The equation of state of the t–J model on the rectangular lattice

Spin-½ electrons move on an infinite two-dimensional lattice, and the operators c are projected so that no site is doubly occupied. The bond vectors, in the lattice basis, are of two types:
  α (chains): (1,0), with t = 1, J = 0.2
  β (between chains): (0,1), with t = 0.7, J = 0.1
Each site has four bonds.

  H = Σ_bonds [−t T_ij + J(S_i·S_j − (1/4) n_i n_j)],

with T_ij = Σ_σ (c†_iσ c_jσ + h.c.), n_i = n_i↑ + n_i↓ and S_i the spin at i. Let e(n) be the ground-state energy per site at n electrons per site. What do bounds on it prove about the chemical potential, the charge gap at n = 1/2 and phase separation?

Bounds are rounded outwards (lower ones down, upper ones up), the lines' intercepts down and trial values Φ up; a tiny safety margin can shift even round values. Percentages come from the printed numbers.

Lower bounds come from Anderson's argument. In a symmetry-averaged state equivalent terms have equal means, so one cell of H − μ Σ n_i has the same mean as any cluster operator h with the same total coefficient for each type of term. That mean is at least the lowest level of h over all particle numbers. The coefficients are optimized on the sites 01 10 11 12 21, and then on 00 01 10 11 20 21 30 31 40 41, there with T_ij and S_i·S_j allowed on further pairs, in 4 s a point. Sites are named by position, so 10 is the site at (1,0). Upper bounds are from mean-field states or strips in matrix-product states of bond dimension up to 64. The gap between the two is given relative to the energy that the upper bound gains over uncorrelated sites, filled at random.

At n = 1/2, with sites numbered from 1 as listed, the coefficients on five sites, at μ = 0.36, round to
  h = −(T_13 + T_35)/2 − 0.7(T_23 + T_34)/2 + 0.2(S_1·S_3 + S_3·S_5)/2 + 0.1(S_2·S_3 + S_3·S_4)/2 − 0.05(n_1 n_3 + n_3 n_5)/2 − 0.025(n_2 n_3 + n_3 n_4)/2 − 0.24(n_1 + n_5)/2 − 0.11(n_2 + n_4)/2 − 0.01 n_3.
With 0, 1, 2, … electrons the lowest levels are about 0.00, −0.92, −1.229, −1.229, −1.228, −0.55. The proved minimum gives e ≥ −1.2294 + 0.36 × 0.5 ≥ −1.050. A separate certificate, not shown, has less rounded coefficients, and its own minimum over all particle numbers gives −1.049.

The table's other lower bounds, including all those on 10 sites, come from separate certificates that are not shown. Unless stated otherwise, what follows uses the better lower bound in each row. Each certificate holds at every density, as a line of slope μ below e(n).
n | lower bound, 5 sites | lower bound, 10 sites | upper bound | uncorrelated sites | gap | the better bound's line
1/5 | −0.681 | −0.629 | −0.496 | −0.003 | 27% | −0.08 − 2.748n
1/4 | −0.786 | −0.735 | −0.578 | −0.005 | 27% | −0.234 − 2.006n
1/3 | −0.943 | −0.877 | −0.677 | −0.008 | 30% | −0.435 − 1.328n
2/5 | −1.053 | −0.955 | −0.721 | −0.012 | 33% | −0.561 − 0.987n
1/2 | −1.049 | −0.987 | −0.743 | −0.019 | 34% | −1.013 + 0.052n
3/5 | −0.995 | −0.933 | −0.713 | −0.027 | 32% | −1.493 + 0.933n
2/3 | −0.940 | −0.857 | −0.669 | −0.033 | 30% | −1.641 + 1.175n
3/4 | −0.845 | −0.740 | −0.589 | −0.042 | 28% | −1.994 + 1.671n
4/5 | −0.772 | −0.650 | −0.516 | −0.048 | 29% | −2.25 + 2n
Exactly, e(0) = 0.

Since e is convex, its slopes on either side of n lie between those of any chords to a lower and a higher density. The best chords give:
  n = 1/5: μ ≥ (−0.629 − 0)/0.2 ≥ −3.15 and μ ≤ (−0.721 + 0.629)/0.2 ≤ −0.46
  n = 1/4: μ ≥ (−0.735 − 0)/0.25 ≥ −2.94 and μ ≤ (−0.743 + 0.735)/0.25 ≤ −0.03
  n = 1/3: μ ≥ (−0.877 − 0)/(1/3) ≥ −2.64 and μ ≤ (−0.713 + 0.877)/(4/15) ≤ 0.62
  n = 2/5: μ ≥ (−0.955 + 0.496)/0.2 ≥ −2.30 and μ ≤ (−0.589 + 0.955)/0.35 ≤ 1.05
  n = 1/2: μ ≥ (−0.987 + 0.578)/0.25 ≥ −1.64 and μ ≤ (−0.516 + 0.987)/0.3 ≤ 1.57
  n = 3/5: μ ≥ (−0.933 + 0.677)/(4/15) ≥ −0.96 and μ ≤ (−0.516 + 0.933)/0.2 ≤ 2.09
  n = 2/3: μ ≥ (−0.857 + 0.721)/(4/15) ≥ −0.51 and μ ≤ (−0.516 + 0.857)/(2/15) ≤ 2.56
  n = 3/4: μ ≥ (−0.740 + 0.743)/0.25 ≥ 0.01 and μ ≤ (−0.516 + 0.740)/0.05 ≤ 4.48
  n = 4/5: μ ≥ (−0.650 + 0.713)/0.2 ≥ 0.31
The charge gap at n = 1/2, the jump of the slope, is at most 1.57 + 1.64 = 3.21. Chords cannot show that it is positive.

If two densities coexist, e is linear between them. That rules out these pairs, and any that enclose them:
  0 and 2/5: mixed with weights 1/2 and 1/2, they have energy at least −0.478, but e(1/5) ≤ −0.496;
  1/4 and 3/4: mixed with weights 1/2 and 1/2, they have energy at least −0.738, but e(1/2) ≤ −0.743.

At a given μ the density minimizes e − μn. A line a + sn and a trial value Φ of e − μn then require a + (s − μ)n ≤ Φ.
  At μ = −2 the state with n = 1/5 reaches −0.096, so n ≥ (−0.096 + 0.080)/(−2.748 + 2) ≥ 0.02 and n ≤ (−0.096 + 1.013)/(0.052 + 2) ≤ 0.45.
  At μ = −1 the state with n = 1/3 reaches −0.343, so n ≥ (−0.343 + 0.080)/(−2.748 + 1) ≥ 0.15 and n ≤ (−0.343 + 1.493)/(0.933 + 1) ≤ 0.60.
  At μ = 0 the state with n = 1/2 reaches −0.743, so n ≥ (−0.743 + 0.234)/(−2.006) ≥ 0.25 and n ≤ (−0.743 + 1.994)/1.671 ≤ 0.75.
  At μ = 1 the state with n = 3/4 reaches −1.339, so n ≥ (−1.339 + 0.561)/(−0.987 − 1) ≥ 0.39 and n ≤ (−1.339 + 2.250)/(2 − 1) ≤ 0.92.